Casimir inequalities for a spin-(½, 1) Heisenberg strip with two sites and one square per cell

Each cell n ∈ ℤ has spins aₙ and bₙ of lengths ½ and 1 (ħ = 1), and

H = Σₙ [aₙ·bₙ + bₙ·aₙ₊₂ + aₙ·aₙ₊₁].

Bound the ground-state energy per cell, e, in exact rationals by adding angular momenta.

Bounds and percentage ranges are rounded outwards (lower ends down, upper ends up), but a fraction's decimal after ≈ is rounded to the nearest. The gap and percentages come from the printed bounds.

Averaged over n, let x = ⟨aₙ·bₙ + bₙ·aₙ₊₂⟩/2 and y = ⟨aₙ·aₙ₊₁⟩, so that e = 2x + y. A block here is two groups of spins, with one coupling inside each and one between them. The pairs in a group of total length A add up to [A(A + 1) − Σs(s + 1)]/2, and groups of lengths A ≥ B have a scalar product in [−B(A + 1), AB]. A block's lowest level, averaged over its images under the lattice's symmetries, is a linear inequality on the means, and a linear program combines these.

Single bonds give x ≥ −1 and y ≥ −3/4, so e ≥ −2 − 3/4 = −11/4 = −2.75.

Blocks of three spins:
- a₃·(b₁ + b₃) ≥ −½×(2 + 1), so x ≥ −3/4 (the last optimum had −1).
- a₁·(b₁ + a₂) ≥ −½×(3/2 + 1), so x + y ≥ −5/4 (was −7/4).
Then e = x + (x + y) ≥ −3/4 − 5/4 = −2. An optimal point is x = −3/4, y = −1/2.

Blocks of four spins:
- a₃·(b₁ + a₂ + b₃) ≥ −½×(5/2 + 1), so 2x + y ≥ −7/4 (was −2).
Then e = (2x + y) ≥ −7/4 = −1.75. An optimal point is x = −2/3, y = −5/12. Such blocks of five or six gain nothing in x and y alone.

All two-group blocks of up to six among seven consecutive spins (ordered a₁, b₁, a₂, …), with 10 unknowns, stay at −7/4.

From above, take products of blocks in which two groups at full length are coupled to their least total spin. The projection theorem gives the moments, and a bond between blocks has their product. Periods of 1, 2, 3 and 4 cells were searched.
- Single spins, repeated every two cells: point a₁, b₂ up and b₁, a₂ down. Then x = −1/2 and y = −1/4, so e ≤ −5/4 = −1.25.
- Pairs: nothing lower was found.
- Up to five spins, repeated every four cells: couple b₁ + a₂ + b₃ (spin 5/2) with a₃ to total spin 2, pointing down, so that, for example, ⟨a₂·a₃⟩ = −7/20, ⟨b₁·a₃⟩ = −7/10, ⟨aᶻ₂⟩ = −7/15, ⟨bᶻ₁⟩ = −14/15 and ⟨aᶻ₃⟩ = 1/3; couple b₂ + b₄ + a₅ (spin 5/2) with a₄ to total spin 2, pointing up, so that, for example, ⟨b₂·a₄⟩ = −7/10, ⟨a₄·a₅⟩ = −7/20, ⟨bᶻ₂⟩ = 14/15, ⟨aᶻ₅⟩ = 7/15 and ⟨aᶻ₄⟩ = −1/3. Then x = (−4×98/225 − 4×7/10)/8 = −511/900 and y = (−49/225 − 2×7/20 − 1/9)/4 = −463/1800, so e ≤ −2507/1800 ≈ −1.3928.

Numerically, weighted clusters of 10 spins certify e ≥ −1.673 (0.6 s for the best cluster tried), and a matrix-product state of bond dimension 32 certifies e ≤ −1.636 (1 s). The gap between the rational bounds −7/4 and −2507/1800 is 0.357, about 22% of |e| ≈ 1.636. By the numerical bounds, the rational lower bound's own error is 21 to 32% of that gap.

The matrix-product state has x = −0.694 and y = −0.249 (uncertified).

With coupling J on the y bonds, e = 2x + Jy. Other blocks then matter too:
- a₃·(b₁ + a₂ + b₃ + a₄) ≥ −½×(3 + 1), so x + y ≥ −1.
- a₂·(a₁ + a₃) ≥ −½×(1 + 1), so y ≥ −1/2.

J | optimal x, y | e ≥
0 to 2 | −3/4, −1/4 | −3/2 − (1/4)J
2 to 4 | −1/2, −1/2 | −1 − (1/2)J